Certified correlations of the spin-½ XXZ two-leg ladder

Each cell n ∈ ℤ has spins aₙ and bₙ of length ½ (ħ = 1), and

H = Σₙ [aˣₙaˣₙ₊₁ + aʸₙaʸₙ₊₁ + bˣₙbˣₙ₊₁ + bʸₙbʸₙ₊₁ + 2 (aᶻₙaᶻₙ₊₁ + bᶻₙbᶻₙ₊₁) − 0.5 (aˣₙbˣₙ + aʸₙbʸₙ) − aᶻₙbᶻₙ].

Bound the mean of O = aˣₙbˣₙ + aʸₙbʸₙ, averaged over n, in every ground state, and then other correlations.

Bounds are rounded outwards (lower ones down, upper ones up). Widths come from the printed bounds.

The spectrum of O runs from −0.5 to 0.5. A matrix-product state of bond dimension χ = 48 has energy at most U = −1.4142 per cell. A ground state of H is a trial state for H + tΣₙO, so if that operator's energy is at least L(t), then t⟨O⟩ ≥ L(t) − U.

For t = 2, that operator is the sum of the translates of

K = 0.05 (aˣ₁aˣ₂ + aʸ₁aʸ₂) + 0.95 (aˣ₂aˣ₃ + aʸ₂aʸ₃) + bˣ₁bˣ₂ + bʸ₁bʸ₂ + 2.1 aᶻ₁aᶻ₂ − 0.1 aᶻ₂aᶻ₃ + 2 bᶻ₁bᶻ₂ + 0.55 (aˣ₁bˣ₁ + aʸ₁bʸ₁) + 0.95 (aˣ₂bˣ₂ + aʸ₂bʸ₂) − 0.15 aᶻ₁bᶻ₁ − 0.85 aᶻ₂bᶻ₂.

The sectors of K begin at −1.788 for total Sᶻ = ±½, −0.739 for ±3/2 and 0.75 for ±5/2. So ⟨O⟩ ≥ (−1.788 + 1.4142)/2 ≥ −0.187.

For t = −2, take

K = −0.2 (aˣ₁aˣ₂ + aʸ₁aʸ₂) + 1.2 (aˣ₂aˣ₃ + aʸ₂aʸ₃) + bˣ₁bˣ₂ + bʸ₁bʸ₂ + 2.5 aᶻ₁aᶻ₂ − 0.5 aᶻ₂aᶻ₃ + 2 bᶻ₁bᶻ₂ − (aˣ₁bˣ₁ + aʸ₁bʸ₁) − 1.5 (aˣ₂bˣ₂ + aʸ₂bʸ₂) − 0.4 aᶻ₁bᶻ₁ − 0.6 aᶻ₂bᶻ₂.

The sectors of K begin at −1.9112 for total Sᶻ = ±½, −0.974 for ±3/2 and 0.75 for ±5/2. So ⟨O⟩ ≤ (−1.912 + 1.4142)/(−2) ≤ 0.249.

Averaged over translations, any state's density matrix on the consecutive sites a₁, b₁, a₂, b₂, a₃, b₃, a₄, b₄ (written a₁…b₄) has equal marginals on its first and last six spins. Minimizing the energy over all such matrices, at round values of t picked with hindsight from the optimization below, gives:

t | L(t) | ⟨O⟩
−2 | −1.667 | ≤ 0.127
−1 | −1.515 | ≤ 0.101
−0.5 | −1.480 | ≤ 0.132
0.5 | −1.457 | ≥ −0.086
1 | −1.462 | ≥ −0.048
2 | −1.515 | ≥ −0.051

With t optimized for each side, and shown rounded, the interval closes as follows. Each row rests on separate certificates, which are not printed. Widths are fractions of the operator's spectral range.

best cluster tried of each length, by L(0) | L(0) | best t (lower, upper) | ⟨O⟩ | width | time
a₁…b₂ | −2.039 | 4.12, −4.1 | −0.254 to 0.325 | 58% | 0.07 s
a₁…a₃ | −1.731 | 3.14, −2.94 | −0.163 to 0.225 | 39% | 0.09 s
a₁…b₃ | −1.468 | 1.48, −1.09 | −0.048 to 0.105 | 15% | 0.1 s
a₁…a₄ | −1.462 | 1.39, −1.08 | −0.044 to 0.100 | 14% | 0.2 s
a₁…b₄ | −1.462 | 1.39, −1.08 | −0.044 to 0.100 | 14% | 0.7 s

Without any U, a₁…b₄ allows −0.5 to 0.5; with U = −1.24999 (χ = 1), −0.129 to 0.208; with U = −1.328 (χ = 2), −0.094 to 0.164.

The same method bounds other means. The last two columns, from the density matrix that gives L(0) and from the trial state, are uncertified.

operator | spectral range | proved on a₁…b₄ | width | at L(0) | trial state
aˣₙaˣₙ₊₁ + aʸₙaʸₙ₊₁ | 1 | −0.323 to −0.093 | 23% | −0.227 | −0.159
aᶻₙaᶻₙ₊₁ | 0.5 | −0.244 to −0.159 | 17% | −0.211 | −0.223
aˣₙbˣₙ + aʸₙbʸₙ | 1 | −0.044 to 0.100 | 14% | 0.022 | 0.011
aᶻₙbᶻₙ | 0.5 | 0.039 to 0.224 | 37% | 0.151 | 0.198
bᶻₙaᶻₙ₊₁ | 0.5 | −0.224 to −0.039 | 37% | −0.151 | −0.198
bˣₙaˣₙ₊₁ + bʸₙaʸₙ₊₁ | 1 | −0.142 to 0.080 | 22% | −0.032 | −0.018
bᶻₙaᶻₙ₊₂ | 0.5 | 0.036 to 0.223 | 37% | 0.149 | 0.197
bˣₙaˣₙ₊₂ + bʸₙaʸₙ₊₂ | 1 | −0.052 to 0.101 | 15% | 0.021 | 0.007
aᶻₙaᶻₙ₊₂ | 0.5 | 0.071 to 0.238 | 33% | 0.174 | 0.198

The signs of ⟨aˣₙbˣₙ + aʸₙbʸₙ⟩, ⟨bˣₙaˣₙ₊₁ + bʸₙaʸₙ₊₁⟩ and ⟨bˣₙaˣₙ₊₂ + bʸₙaʸₙ₊₂⟩ stay open.